A particle in a polyomino of 14 squares with three partitions

· · A B ·
· C D E F
G H I J ·
K L M N ·

A to N are unit squares. Walls of zero thickness stand between A and D, between G and K and between H and L. Bound the lowest eigenvalue λ of the continuum −∇² in the lettered region, with ψ = 0 on its walls. How much does λ rise when one square is removed?

Bounds, including those on each rise, are rounded outwards (lower ones down, upper ones up). Gaps and rises come from the printed bounds.

Enlarging the region lowers λ, so the enclosing 5×4 box gives λ ≥ π²(1/25 + 1/16) ≥ 1.011. Rounding it into a disc of the same area 14 also lowers it (Faber–Krahn), so λ ≥ 2.4048²π/14 ≥ 1.297. Along a wall-to-wall chord of length ℓ, the kinetic energy is at least π²/ℓ² per unit probability. Summed over the axis-parallel chords through a point, 1/ℓ² is 1/16 + 1/16 = 1/8 in E, J and N; 1/16 + 1/9 = 25/144 in D, I and M; 1/16 + 1/4 = 5/16 in B, C and H; 1/16 + 1 = 17/16 in F, G, K and L; 1/4 + 1 = 5/4 in A. So λ ≥ π²/8 ≥ 1.233.

The inscribed 3×2 rectangle CDEHIJ gives λ ≤ 13π²/36 ≤ 3.565. A better trial state mixes the normalized ground states of three rectangles, each extended by zero: u₁ on CDEHIJ (3×2, level 3.565), u₂ on DEIJMN (2×3, level 3.565) and u₃ on GHIJ (4×1, level 10.49). Where they overlap, (∫uᵢuⱼ, ∫∇uᵢ·∇uⱼ) is (0.656, 1.44) for u₁u₂; (0.534, 1.65) for u₁u₃; (0.429, 0.737) for u₂u₃. These are rounded to the safe side, and ψ = 10u₁ + 10u₂ + u₃ has ∫ψ² ≥ 351.46 and ∫|∇ψ|² ≤ 1059.23, so λ ≤ 3.014.

Hersch's method gives each shared edge its own number p, and adds p∫ψ² over that edge to the energy on one side and −p∫ψ² on the other, which changes nothing in total. Each square then separates into intervals with these Robin coefficients at their ends (∞ at walls), and λ is at least the lowest square's level. The table gives each interval's two coefficients and its ground state, with rounded constants and coordinates measured within the square, and adds up the exact levels, each rounded down.

square | x ends: ground state | y ends: ground state | level ≥
A | (∞, −2.7): sinh(2.67x) | (∞, ∞): sin(πy) | −7.153 + 9.869 = 2.716
B | (2.7, ∞): sin(2.41(1−x)) | (−1.9, ∞): sinh(1.80(1−y)) | 5.819 − 3.236 = 2.583
C | (∞, −0.5): sin(1.17x) | (−0.6, ∞): sin(1.05(1−y)) | 1.358 + 1.108 = 2.466
D | (0.5, 0): cos(0.653(1−x)) | (−0.3, ∞): sin(1.35(1−y)) | 0.426 + 1.829 = 2.255
E | (0, 2.7): cos(1.16x) | (−0.1, 1.9): sin(0.990(1−y) + 0.48) | 1.354 + 0.979 = 2.333
F | (−2.7, ∞): sinh(2.67(1−x)) | (∞, ∞): sin(πy) | −7.153 + 9.869 = 2.716
G | (∞, −2.7): sinh(2.67x) | (∞, ∞): sin(πy) | −7.153 + 9.869 = 2.716
H | (2.7, −1.2): sinh(1.09x + 0.43) | (∞, 0.6): sin(1.88y) | −1.189 + 3.533 = 2.344
I | (1.2, 0.4): cos(1.14x − 0.81) | (0.8, 0.3): cos(0.981y − 0.68) | 1.310 + 0.962 = 2.272
J | (−0.4, ∞): sin(1.26(1−x)) | (0.7, 0.1): cos(0.825y − 0.70) | 1.598 + 0.679 = 2.277
K | (∞, −2.7): sinh(2.67x) | (∞, ∞): sin(πy) | −7.153 + 9.869 = 2.716
L | (2.7, −2.7): exp(2.7x) | (∞, ∞): sin(πy) | −7.290 + 9.869 = 2.579
M | (2.7, 0.4): sin(1.38x + 0.47) | (∞, −0.8): sin(0.759y) | 1.905 + 0.576 = 2.481
N | (−0.4, ∞): sin(1.26(1−x)) | (∞, −0.7): sin(0.921y) | 1.598 + 0.847 = 2.445

Hence λ ≥ 2.255, set by D. Subdividing tightens this. Each row below uses the optimal p on its grid for the lower bound, and Rayleigh–Ritz with piecewise biquadratic functions for the upper one. Graded parts grow as 1:3:5:… from both ends.

parts per side | numbers p | functions | lower | upper | gap/upper | time
1 | 16 | 33 | 2.322 | 2.596 | 11% | 5 ms
2 equal | 88 | 177 | 2.383 | 2.554 | 6.7% | 10 ms
4 equal | 400 | 801 | 2.443 | 2.535 | 3.6% | 30 ms
8 equal | 1696 | 3393 | 2.478 | 2.526 | 1.9% | 0.1 s
8 graded | 1696 | 3393 | 2.498 | 2.519 | 0.83% | 0.1 s
16 graded | 6976 | 13953 | 2.5107 | 2.5172 | 0.26% | 0.9 s

The certificate's 2.255 closes 79% of the gap between Faber–Krahn's 1.297 and the upper bound 2.5172.

Removing a square can only raise λ. The same method encloses the new level, here for seven of the squares, favouring the well-occupied ones, beside the (uncertified) probability that each held before. Rises are measured from [2.5107, 2.5172].

removed | probability | lower | upper | rise
D | 17% | 4.184 | 4.204 | 66% to 68%
E, which cuts off F and AB | 10% | 3.470 | 3.491 | 37% to 40%
F | 0.2% | 2.570 | 2.580 | 2.0% to 2.8%
H, which cuts off G | 6.2% | 3.201 | 3.212 | 27% to 28%
I | 34% | 6.188 | 6.243 | 145% to 149%
J | 17% | 4.204 | 4.222 | 67% to 69%
N | 4.1% | 3.014 | 3.028 | 19% to 21%